Consistent marginals for the spin-½ XY period-three chain with off-diagonal exchange

Each cell n ∈ ℤ has spins aₙ, bₙ and cₙ of length ½ (ħ = 1), and

H = Σₙ [−aˣₙbˣₙ − 0.5 (aʸₙbʸₙ + bˣₙcˣₙ) − 0.25 bʸₙcʸₙ + 0.25 (cˣₙaˣₙ₊₁ + aᶻₙbˣₙ + aˣₙbᶻₙ) + 0.125 cʸₙaʸₙ₊₁].

Bound the ground-state energy per cell, e, by requiring a cluster's density matrix to look translation invariant.

Gaps and percentages come from the printed, rounded numbers, unless stated otherwise.

On the consecutive sites c₁, a₂, b₂, c₂, a₃, b₃, c₃ (written c₁…c₃), sharing each term equally among its copies gives

K = −(1/2) (aˣ₂bˣ₂ + aˣ₃bˣ₃) − (1/4) (aʸ₂bʸ₂ + aʸ₃bʸ₃ + bˣ₂cˣ₂ + bˣ₃cˣ₃) − (1/8) (bʸ₂cʸ₂ + bʸ₃cʸ₃) + (1/8) (cˣ₁aˣ₂ + cˣ₂aˣ₃ + aᶻ₂bˣ₂ + aˣ₂bᶻ₂ + aᶻ₃bˣ₃ + aˣ₃bᶻ₃) + (1/16) (cʸ₁aʸ₂ + cʸ₂aʸ₃),

whose translates add up to H. The lowest of the 128 levels of K is −0.5040021. So e ≥ −0.504003 (bounds are verified and rounded outwards). Averaged over translations, the true state has the same reduced density matrix (marginal) on c₁…c₂ and c₂…c₃, and minimizing ⟨K⟩ under that condition raises the bound to −0.503451. To see what matters, each row below requires one more operator to have the same mean on all its copies in the cluster. Each was picked for its gain and simplicity, from up to 13 tried at that step. Any last rows that gained almost nothing are left out.

operator | copies' means in the previous optimal density matrix | e ≥ | part of the full gain so far | lost if only this row is dropped (from unrounded values)
cᶻₙaᶻₙ₊₁bˣₙ₊₁cˣₙ₊₁ | −0.010, −0.006 | −0.503934 | 13% | 39%
cˣₙaˣₙ₊₁bᶻₙ₊₁cᶻₙ₊₁ | 0.012, 0.016 | −0.503842 | 29% | 0.8%
cˣₙcˣₙ₊₁ | −0.238, −0.234 | −0.503780 | 40% | 35%
cᶻₙaʸₙ₊₁bʸₙ₊₁cᶻₙ₊₁ | −0.006, −0.010 | −0.503651 | 64% | 25%
cˣₙcᶻₙ₊₁ | −0.002, −0.007 | −0.503643 | 65% | 1%

The multipliers of these conditions add terms that cancel between translates. Rounded, they give the certificate

K′ = −0.5 aˣ₂bˣ₂ − 0.5 aˣ₃bˣ₃ − 0.25 aʸ₂bʸ₂ − 0.25 aʸ₃bʸ₃ − 0.25 bˣ₂cˣ₂ − 0.25 bˣ₃cˣ₃ − 0.125 bʸ₂cʸ₂ − 0.125 bʸ₃cʸ₃ + 0.125 cˣ₁aˣ₂ + 0.125 cˣ₂aˣ₃ + 0.0625 cʸ₁aʸ₂ + 0.0625 cʸ₂aʸ₃ + 0.125 (aᶻ₂bˣ₂ + aˣ₂bᶻ₂) + 0.125 (aᶻ₃bˣ₃ + aˣ₃bᶻ₃) − 0.051 cᶻ₁aᶻ₂bˣ₂cˣ₂ + 0.051 cᶻ₂aᶻ₃bˣ₃cˣ₃ − 0.014 cˣ₁aˣ₂bᶻ₂cᶻ₂ + 0.014 cˣ₂aˣ₃bᶻ₃cᶻ₃ − 0.077 cˣ₁cˣ₂ + 0.077 cˣ₂cˣ₃ + 0.059 cᶻ₁aʸ₂bʸ₂cᶻ₂ − 0.059 cᶻ₂aʸ₃bʸ₃cᶻ₃ + 0.003 cˣ₁cᶻ₂ − 0.003 cˣ₂cᶻ₃.

The lowest of the 128 levels of K′ is −0.5036441. So e ≥ −0.503645. The last row's −0.503643 uses the multipliers before rounding, and the full −0.503451 uses all the conditions, in separate certificates.

Matrix-product states of bond dimension χ give e ≤ −0.50269 (χ = 2), −0.50291 (χ = 4) and −0.50292 (χ = 8 to 32). The best product state found has −0.44858, so the correlation energy is about 0.05434. The table's three lower bounds impose no condition, equal means for the terms of H, and equal marginals. The gap from the third to −0.50292 is given relative to the correlation energy.

best cluster tried of each length | states | no condition | terms of H | marginals | gap | time
c₁…c₂ | 16 | −0.5113 | −0.5113 | −0.5113 | 15% | 0.02 s
c₁…a₃ | 32 | −0.514 | −0.5072 | −0.5070 | 7.5% | 0.02 s
b₁…a₃ | 64 | −0.563 | −0.5071 | −0.5069 | 7.3% | 0.06 s
c₁…c₃ | 128 | −0.504003 | −0.50370 | −0.503451 | 0.98% | 0.2 s
b₁…c₃ | 256 | −0.523 | −0.50370 | −0.50339 | 0.86% | 2 s

Hence −0.50339 ≤ e ≤ −0.50292. The lower bound comes from the marginals on b₁…c₃, by a separate certificate that is not printed. On b₁…c₃, operators outside H close 40% of the gap left at −0.50370.

uncertified mean (a selection) | optimum on 7 spins | on 8 | trial state
aˣₙbˣₙ | 0.228 | 0.228 | 0.228
aʸₙbʸₙ | 0.153 | 0.153 | 0.152
bˣₙcˣₙ | 0.194 | 0.194 | 0.195
bʸₙcʸₙ | 0.053 | 0.052 | 0.050
cˣₙaˣₙ₊₁ | −0.188 | −0.188 | −0.189
cʸₙaʸₙ₊₁ | −0.031 | −0.031 | −0.024
aᶻₙbˣₙ + aˣₙbᶻₙ | −0.153 | −0.153 | −0.153
cᶻₙaᶻₙ₊₁bˣₙ₊₁cˣₙ₊₁ | −0.007 | −0.007 | −0.005

The optimum has entropy 1.03 bits on c₁…c₃ but 1.12 on c₁…c₂, a drop that no translation-invariant state can have. On b₁…c₃ the drop is 0.46 bits.

With coefficient g on O = aᶻₙbˣₙ + aˣₙbᶻₙ, equal marginals within b₁…c₃ and freshly optimized trial states with χ ≤ 16 give:

g | e ≥ | e ≤ | product state | gap | ⟨O⟩ at the optimum | in the trial state
0.125 | −0.48883 | −0.48833 | −0.44034 | 1.0% | −0.079 | −0.079
0.25 | −0.50339 | −0.50292 | −0.44858 | 0.86% | −0.153 | −0.153
0.375 | −0.52674 | −0.52630 | −0.46149 | 0.68% | −0.219 | −0.219
0.5 | −0.55770 | −0.55730 | −0.47820 | 0.51% | −0.275 | −0.275
0.75 | −0.63719 | −0.63687 | −0.51979 | 0.27% | −0.355 | −0.355